Band minimum with Rashba spin–orbit coupling, in a hexagonal lattice with plane group p6

A spin-½ particle in the infinite plane has H = p² + 1.5 p₁σy − 1.5 p₂σx + V, where p₁ and p₂ are the components of −i∇ along ∇x and across it (on the side of ∇y), and

V = −0.3 C₁ − 0.3 C₂ − 0.2 C₃
C₁ = cos x + cos y + cos(x − y)
C₂ = cos(3x − y) + cos(2x − 3y) + cos(x + 2y)
C₃ = cos(3x − 2y) + cos(2x + y) + cos(x − 3y)

The coordinates are the phases bᵢ·r of the cell's reciprocal basis, so ∇² = ∂x² + ∂x∂y + ∂y², with energies in units of ħ²b₁²/2m. Reciprocal vectors G = (h, j) have integer entries, and |G|² = h² + hj + j². Bound its least energy E₁ over all Bloch vectors.

Bounds are rounded outwards (lower ones down, upper ones up), and squared distances are rounded up. Percentages come from the printed numbers.

Term by term, V ≥ v = −(0.3×3 + 0.3×3 + 0.2×3) = −2.4. First bound E₀, the least energy of p² + V, whose eigenfunction is positive and so fully symmetric.

function | t = p² | mean square
f₁ = 1 | 0 | 1
f₂ = cos x + cos y + cos(x − y) | 1 | 3/2
f₃ = cos(2x − y) + cos(x − 2y) + cos(x + y) | 3 | 3/2
f₄ = cos 2x + cos 2y + cos(2x − 2y) | 4 | 3/2
f₅ = cos(3x − y) + cos(2x − 3y) + cos(x + 2y) | 7 | 3/2
f₆ = cos(3x − 2y) + cos(2x + y) + cos(x − 3y) | 7 | 3/2
f₇ = cos 3x + cos 3y + cos(3x − 3y) | 9 | 3/2
f₈ = cos(4x − 2y) + cos(2x − 4y) + cos(2x + 2y) | 12 | 3/2
f₉ = cos(4x − y) + cos(3x − 4y) + cos(x + 3y) | 13 | 3/2
f₁₀ = cos(4x − 3y) + cos(3x + y) + cos(x − 4y) | 13 | 3/2

C₁f₁ = f₂
C₂f₁ = f₅
C₃f₁ = f₆
Vf₁ = −0.3 f₂ − 0.3 f₅ − 0.2 f₆
C₁f₂ = (3/2) f₁ + f₂ + f₃ + (1/2) f₄
C₂f₂ = (1/2) f₃ + (1/2) f₄ + (1/2) f₆ + (1/2) f₇ + (1/2) f₈ + (1/2) f₉
C₃f₂ = (1/2) f₃ + (1/2) f₄ + (1/2) f₅ + (1/2) f₇ + (1/2) f₈ + (1/2) f₁₀
Vf₂ = −0.45 f₁ − 0.3 f₂ − 0.55 f₃ − 0.4 f₄ − 0.1 f₅ − 0.15 f₆ − 0.25 f₇ − 0.25 f₈ − 0.15 f₉ − 0.1 f₁₀

Orthogonal to f₁ and f₂, p² + V ≥ t + v ≥ 3 − 2.4 = 0.6. So E = −0.303 is a lower bound if the Schur complement of p² + V − E on f₁ and f₂ is nonnegative. Each other function lowers that by at most the product of its couplings over t + v − E, which leaves [[a, b], [b, c]], with
a = 0.303 − 0.195/4.903 ≥ 0.2632
c = 1.5045 − 0.45375/0.903 − 0.24/1.903 − 0.04875/4.903 − 0.09375/6.903 − 0.09375/9.903 − 0.04875/10.903 ≥ 0.8384
|b| = |−0.45 − 0.09/4.903| ≤ 0.4684
As a > 0 and ac ≥ b², E₀ ≥ −0.303. From above, f₁ + u f₂ has energy (−0.9 u + 1.05 u²)/(1 + 1.5 u²), and u = 0.35 gives E₀ ≤ −0.157. More functions give −0.2295 ≤ E₀ ≤ −0.2294.

Without V the least energy is min [p² − 1.5 |p|] = −0.5625, so E₁ ≥ −2.963. Multiplying the minimizing spinor plane wave by that eigenfunction gives E₁ ≤ E₀ − 0.5625 ≤ −0.791. Completing squares, H = (p₁ + 0.75σy)² + (p₂ − 0.75σx)² − 1.125 + V. A gauge field, even a matrix one, can't bring the kinetic energy below that of the spinor's modulus, so this diamagnetic inequality gives E₁ ≥ E₀ − 1.125 ≥ −1.355. Or give a share s of p² to the spin terms and the rest to V, and add the two parts' least energies. These rows include the best of s = 0.1, 0.2, …, 0.9:

s | spin part ≥ | lattice part ≥ | E₁ ≥
0.4 | −1.407 | −0.439 | −1.846
0.6 | −0.938 | −0.668 | −1.606
0.8 | −0.704 | −1.075 | −1.779

V's symmetries, with the spin turned to match, and time reversal leave 1/6 of the zone, a triangle with corners Γ = (0, 0), K′ = (2/3, −1/3) and K = (1/3, 1/3). Keep 218 spinor waves, and use H ≥ p² − 1.5 |p| − 2.4 on the rest, with |p| ≥ |G| − max |k|, in a Schur complement at energy 0.4, to get a lower matrix. Cut the domain into cells, and let μ be the lower matrix's least eigenvalue at k, which is at most the lowest band there. For any point c, μ − |k − c|² is concave in k, so its least value at the corners bounds the whole cell. With rounded entries, eight triangles give E₁ ≥ −1.044:

corners | μ there | c | squared distance to c | least difference
Γ, (1/6, −1/12), (1/6, 1/6) | −1.015, −1.022, −1.023 | (0.11, 0.07) | 0.025, 0.019, 0.019 | −1.042
(1/6, −1/12), (1/3, −1/6), (1/6, 1/6) | −1.022, −1.023, −1.023 | (0.25, 0) | 0.021, 0.021, 0.021 | −1.044
(1/6, 1/6), (1/3, −1/6), (1/3, 1/12) | −1.023, −1.023, −1.019 | (0.25, 0) | 0.021, 0.021, 0.021 | −1.044
(1/6, 1/6), (1/3, 1/12), K | −1.023, −1.019, −1.011 | (0.24, 0.24) | 0.017, 0.019, 0.027 | −1.040
(1/3, −1/6), (1/2, −1/4), (1/2, 0) | −1.023, −1.017, −1.012 | (0.41, −0.09) | 0.018, 0.020, 0.025 | −1.041
(1/3, −1/6), (1/2, 0), (1/3, 1/12) | −1.023, −1.012, −1.019 | (0.39, −0.08) | 0.016, 0.028, 0.021 | −1.040
(1/3, 1/12), (1/2, 0), K | −1.019, −1.012, −1.011 | (0.39, 0.16) | 0.014, 0.021, 0.024 | −1.035
(1/2, −1/4), K′, (1/2, 0) | −1.017, −1.011, −1.012 | (0.56, −0.16) | 0.018, 0.023, 0.020 | −1.035

Ritz's value at (17/64, −1/8), found by the bisection below, gives E₁ ≤ −1.022585. The slack is the distance to the best upper bound, as a share of E₀ − E₁ ≈ 0.793. Now bisect the worst cell repeatedly, each half keeping its parent's bound if that is better. Here the corner values and distances aren't rounded.

method | E₁ ≥ | slack | time
diamagnetic | −1.355 | 42% | –
sharing, s = 0.6 | −1.606 | 74% | –
one triangle | −1.124 | 13% | 43 ms
eight triangles | −1.043 | 2.6% | 0.6 s
30 triangles | −1.0272 | 0.58% | 2.5 s
120 triangles | −1.02315 | 0.071% | 9.3 s
500 triangles | −1.022652 | 0.0084% | 33 s

So −1.022652 ≤ E₁ ≤ −1.022585. At Γ the band is at least −1.0147, so the minimum isn't there. The spin terms gain between 1.40 and 1.42 times what they do without V. At other couplings:

spin–orbit terms times | E₀ − E₁ | without V | a near-best k
0.5 | [0.211, 0.212] | 0.141 | (0.50, −0.25)
1 | [0.793, 0.794] | 0.563 | (0.27, −0.13)
1.5 | [1.644, 1.646] | 1.266 | (0.13, 0.13)